A conformal image of the disc, of degree 13 and with twofold symmetry

The region is the image of |z| < 1 under f = z + z³/3 + 3z⁵/20 + 3z⁷/28 + z⁹/18 + z¹¹/22 + z¹³/26. Bound the lowest eigenvalue λ of the continuum −∇² with a hard wall.

Bounds are rounded outwards (lower ones down, upper ones up). Gaps and percentages come from the printed bounds.

Here f′ = 1 + z² + 3z⁴/4 + 3z⁶/4 + z⁸/2 + z¹⁰/2 + z¹²/2. As (1 − z²)f′ = 1 − z⁴/4 − z⁸/4 − z¹⁴/2 has a positive real part, f is close-to-convex and so one-to-one (Kaplan). Pulled back to the disc, with z = r exp(iθ), the problem is −∇²ψ = λ|f′|²ψ. The area is π(1 + 1/3 + 9/80 + 9/112 + 1/36 + 1/44 + 1/52) ≤ 1.59593π, so with j = 2.4048255…, Faber–Krahn gives λ ≥ j²/1.59593 ≥ 3.623. The trial state 1 − r² gives λ ≤ 1/(1/6 + 1/60 + 3/1120 + 1/896 + 1/3960 + 1/6864 + 1/10920) ≤ 5.330. The torsion function solves −∇²w₁ = |f′|² term by term:

source | term of w₁ | ∫source×w₁/π
1 | (1 − r²)/4 | 0.15454
r⁴ | (1 − r⁶)/36 | 0.02773
9r⁸/16 | 9(1 − r¹⁰)/1600 | 0.00649
9r¹²/16 | 9(1 − r¹⁴)/3136 | 0.00356
r¹⁶/4 | (1 − r¹⁸)/1296 | 0.00100
r²⁰/4 | (1 − r²²)/1936 | 0.00069
r²⁴/4 | (1 − r²⁶)/2704 | 0.00051
2r² × cos 2θ | (r² − r⁴)/6 × cos 2θ | 0.02097
3r⁶/2 × cos 2θ | (r² − r⁸)/40 × cos 2θ | 0.00665
9r¹⁰/8 × cos 2θ | 9(r² − r¹²)/1120 × cos 2θ | 0.00277
3r¹⁴/4 × cos 2θ | (r² − r¹⁶)/336 × cos 2θ | 0.00118
r¹⁸/2 × cos 2θ | (r² − r²⁰)/792 × cos 2θ | 0.00054
r²²/2 × cos 2θ | (r² − r²⁴)/1144 × cos 2θ | 0.00040
3r⁴/2 × cos 4θ | 3(r⁴ − r⁶)/40 × cos 4θ | 0.00351
3r⁸/2 × cos 4θ | (r⁴ − r¹⁰)/56 × cos 4θ | 0.00196
3r¹²/4 × cos 4θ | (r⁴ − r¹⁴)/240 × cos 4θ | 0.00063
3r¹⁶/4 × cos 4θ | 3(r⁴ − r¹⁸)/1232 × cos 4θ | 0.00044
r²⁰/2 × cos 4θ | (r⁴ − r²²)/936 × cos 4θ | 0.00021
3r⁶/2 × cos 6θ | 3(r⁶ − r⁸)/56 × cos 6θ | 0.00128
r¹⁰ × cos 6θ | (r⁶ − r¹²)/108 × cos 6θ | 0.00054
3r¹⁴/4 × cos 6θ | 3(r⁶ − r¹⁶)/880 × cos 6θ | 0.00028
3r¹⁸/4 × cos 6θ | 3(r⁶ − r²⁰)/1456 × cos 6θ | 0.00021
r⁸ × cos 8θ | (r⁸ − r¹⁰)/36 × cos 8θ | 0.00032
r¹² × cos 8θ | (r⁸ − r¹⁴)/132 × cos 8θ | 0.00022
3r¹⁶/4 × cos 8θ | 3(r⁸ − r¹⁸)/1040 × cos 8θ | 0.00012
r¹⁰ × cos 10θ | (r¹⁰ − r¹²)/44 × cos 10θ | 0.00015
r¹⁴ × cos 10θ | (r¹⁰ − r¹⁶)/156 × cos 10θ | 0.00011
r¹² × cos 12θ | (r¹² − r¹⁴)/52 × cos 12θ | 0.00005

The last column adds up to m₁ ≤ 0.23706. The disc with the same torsional rigidity πm₁ has a lower level (Kohler-Jobin), so λ ≥ j²/√(8m₁) ≥ 4.1994. Iterate −∇²wₙ₊₁ = |f′|²wₙ exactly, with mₙ = ∫|f′|²wₙ/π and m₀ = area/π. Then wₙ has the energy m₂ₙ₋₁/m₂ₙ, an upper bound, and the variance m₂ₙ₋₂/m₂ₙ − (m₂ₙ₋₁/m₂ₙ)². From below, Payne–Rayner's (∫ψ)² ≥ (4π/λ)∫ψ² gives λ²ⁿ⁺¹ ≥ 4/m₂ₙ, and Temple can use λ₂ ≥ 7.24, twice Faber–Krahn's bound (Krahn–Szegő).

n | m₂ₙ₋₁ | m₂ₙ | variance | Payne–Rayner | Temple | upper | Temple's gap/upper | time so far
1 | 0.2370600 | 0.04654978 | 8.35 | 4.4127 | 1.204 | 5.0927 | 76% | 7 ms
2 | 0.009463336 | 0.001940095 | 0.201 | 4.6009 | 4.792 | 4.878 | 1.8% | 60 ms
3 | 0.0003988252 | 8.206814×10⁻⁵ | 0.0235 | 4.6740 | 4.8498 | 4.8597 | 0.20% | 0.2 s

The best mixtures of the first two, three and four iterates put λ in [4.812, 4.866], [4.8551, 4.8567] and [4.856617, 4.856624]. Against the last upper bound, Faber–Krahn is 25% too low, and Kohler-Jobin 14%.